Bounds on the magnetization of the Kondo–Heisenberg model on the ladder with unequal legs at n = 1/3

Spin-½ electrons move on an infinite one-dimensional lattice with sites A and B in each cell. Each site i also has a localized spin ½, labelled i′. Each cell's bonds, with the far end's cell offset in brackets, are of three types:
  α (one leg): A–A(1), with t = 1, J′ = 0.2
  β (the other leg): B–B(1), with t = 0.8, J′ = 0.13
  γ (rungs): A–B, with t = 1, J′ = 0.2
Each site has three bonds.

  H = Σ_bonds [−t T_ij + J′ S_i′·S_j′] + Σ_sites J_K S_i·S_i′,

with T_ij = Σ_σ (c†_iσ c_jσ + h.c.), n_i = n_i↑ + n_i↓ and S_i the spin at i. Here J_K = 2. There are n = 1/3 electrons per site, or 2/3 per cell. Let m be twice the total Sᶻ per site, and e(m) the lowest energy per site at that m. How large can m be in a ground state, with and without a field term −b m?

Bounds are rounded outwards (lower ones down, upper ones up), and trial values Φ up. Percentages come from the printed numbers, and the percentage of saturation is rounded up.

Lower bounds come from Anderson's argument. In a symmetry-averaged state equivalent terms have equal means, so one cell of H − μ Σ n_i − 2bSᶻ has the same mean as any cluster operator h with the same total coefficient for each type of term. That mean is at least the lowest level of h over all particle numbers, or the sum of these if several clusters share h. The coefficients are optimized on the sites A0 B0 A1 (I) and A0 B0 B1 (II), and then on A0 B0 A1 B1, in 0.8 s a point. Sites are named by position, so B1 is site B of cell 1. Upper bounds are from matrix-product states of bond dimension up to 56. The gap between the two is given relative to the energy 0.527 that the lowest trial state gains over uncorrelated sites, filled at random so as to minimize just the on-site terms. These have energy −0.500.

At m = 1/3, with sites numbered from 1 as listed, the coefficients on three sites, at μ = −3.11 and b = 0.04, round to
  h on I = −T_13 − 0.54 T_12 + 0.97 S_1·S_1′ + 0.66 S_3·S_3′ + 0.46 S_2·S_2′ + 0.2 S_1′·S_3′ + 0.11 S_1′·S_2′ + 1.63 n_1 + 0.99 n_3 + 0.54 n_2 − 0.02 Sᶻ_1 − 0.04 Sᶻ_3 − 0.04 Sᶻ_1′ − 0.02 Sᶻ_3′ − 0.02 Sᶻ_2′.
  h on II = −0.8 T_23 − 0.46 T_12 + 0.37 S_1·S_1′ + 0.88 S_2·S_2′ + 0.66 S_3·S_3′ + 0.13 S_2′·S_3′ + 0.09 S_1′·S_2′ + 0.49 n_1 + 1.55 n_2 + 1.02 n_3 − 0.02 Sᶻ_1 − 0.02 Sᶻ_1′ − 0.05 Sᶻ_2 − 0.03 Sᶻ_3 − 0.04 Sᶻ_2′ − 0.02 Sᶻ_3′.
With 0, 1, 2, … electrons the lowest levels are about −0.17, −0.314, −0.24, 0.16, 1.10, 3.31, 6.15 on I; −0.120, −0.133, 0.03, 0.52, 1.43, 3.40, 6.00 on II. The proved minima give e ≥ [−0.3140 − 0.1331 − 3.11 × 2/3 + 0.04 × 2/3]/2 ≥ −1.247. A separate certificate, not shown, has less rounded coefficients, and its own minima over all particle numbers give −1.244.

At m = 1, the coefficients on three sites, at μ = −2.85 and b = 0.77, round to
  h on I = −T_13 − 0.63 T_12 + 1.25 S_1·S_1′ + 0.61 S_3·S_3′ + 0.58 S_2·S_2′ + 0.2 S_1′·S_3′ + 0.04 S_1′·S_2′ + 1.59 n_1 + 0.93 n_3 + 0.64 n_2 − 0.93 Sᶻ_1 − 0.5 Sᶻ_3 − 0.94 Sᶻ_1′ − 0.47 Sᶻ_3′ − 0.48 Sᶻ_2 − 0.43 Sᶻ_2′.
  h on II = −0.8 T_23 − 0.37 T_12 + 0.14 S_1·S_1′ + 0.92 S_2·S_2′ + 0.5 S_3·S_3′ + 0.13 S_2′·S_3′ + 0.16 S_1′·S_2′ + 0.33 n_1 + 1.35 n_2 + 0.86 n_3 − 0.11 Sᶻ_1 − 0.13 Sᶻ_1′ − 0.67 Sᶻ_2 − 0.39 Sᶻ_3 − 0.7 Sᶻ_2′ − 0.41 Sᶻ_3′.
The levels are about −0.86, −1.010, −1.009, −0.39, 0.49, 2.72, 5.46 on I; −0.548, −0.554, −0.48, −0.05, 0.50, 2.29, 4.53 on II. The proved minima give e ≥ [−1.0105 − 0.5540 − 2.85 × 2/3 + 0.77 × 2]/2 ≥ −0.963. A separate certificate with less rounded coefficients gives −0.961.

The table's other lower bounds, including all those on 4 sites, come from separate certificates that are not shown. Unless stated otherwise, what follows uses the better lower bound in each row. Full polarization is m = 4/3. Each certificate holds at every m, as a line of slope b below e(m).
m | lower bound, 3 sites | lower bound, 4 sites | upper bound | gap | the better bound's line
0 | −1.255 | −1.191 | −1.027 | 31% | −1.191
1/3 | −1.244 | −1.169 | −1.007 | 31% | −1.214 + 0.135m
2/3 | −1.211 | −1.124 | −0.962 | 31% | −1.284 + 0.24m
1 | −0.961 | −0.936 | −0.819 | 22% | −1.689 + 0.753m
4/3 | −0.701 | −0.538 | −0.370 | 32% | –
At full polarization any large enough b will do, so no line is listed.

Without a field, no line may lie above a trial energy at the ground state's m. Here the state with m = 0 reaches −1.027, so m ≤ (−1.027 + 1.689)/0.753 ≤ 0.88. That is 66% of saturation at most. By convexity and spin reversal e(0) is the minimum, so full polarization costs at least −0.538 + 1.027 = 0.489 and at most −0.370 + 1.191 = 0.821 per site. To beat the state with m = 1, saturation needs b ≥ (−0.538 + 0.819)/(1/3) ≥ 0.843.

In a field, m minimizes e − bm. A line a + sm and a trial value Φ of e − bm then require a + (s − b)m ≤ Φ.
  At b = 0.2 the state with m = 2/3 reaches −1.095, so m ≤ (−1.095 + 1.689)/(0.753 − 0.2) ≤ 1.08.
  At b = 0.3 the state with m = 2/3 reaches −1.162, so m ≤ (−1.162 + 1.689)/(0.753 − 0.3) ≤ 1.17.
  At b = 0.5 the state with m = 1 reaches −1.319, so m ≥ (−1.319 + 1.214)/(0.135 − 0.5) ≥ 0.28.
  At b = 0.6 the state with m = 1 reaches −1.419, so m ≥ (−1.419 + 1.214)/(0.135 − 0.6) ≥ 0.44.

Convexity also brackets the field that holds a given m between chords (lower limits under 0.01 are left out):
  m = 1/3: b ≤ (−0.819 + 1.169)/(2/3) ≤ 0.53
  m = 2/3: b ≤ (−0.819 + 1.124)/(1/3) ≤ 0.92
  m = 1: b ≥ (−0.936 + 1.007)/(2/3) ≥ 0.10 and b ≤ (−0.370 + 0.936)/(1/3) ≤ 1.70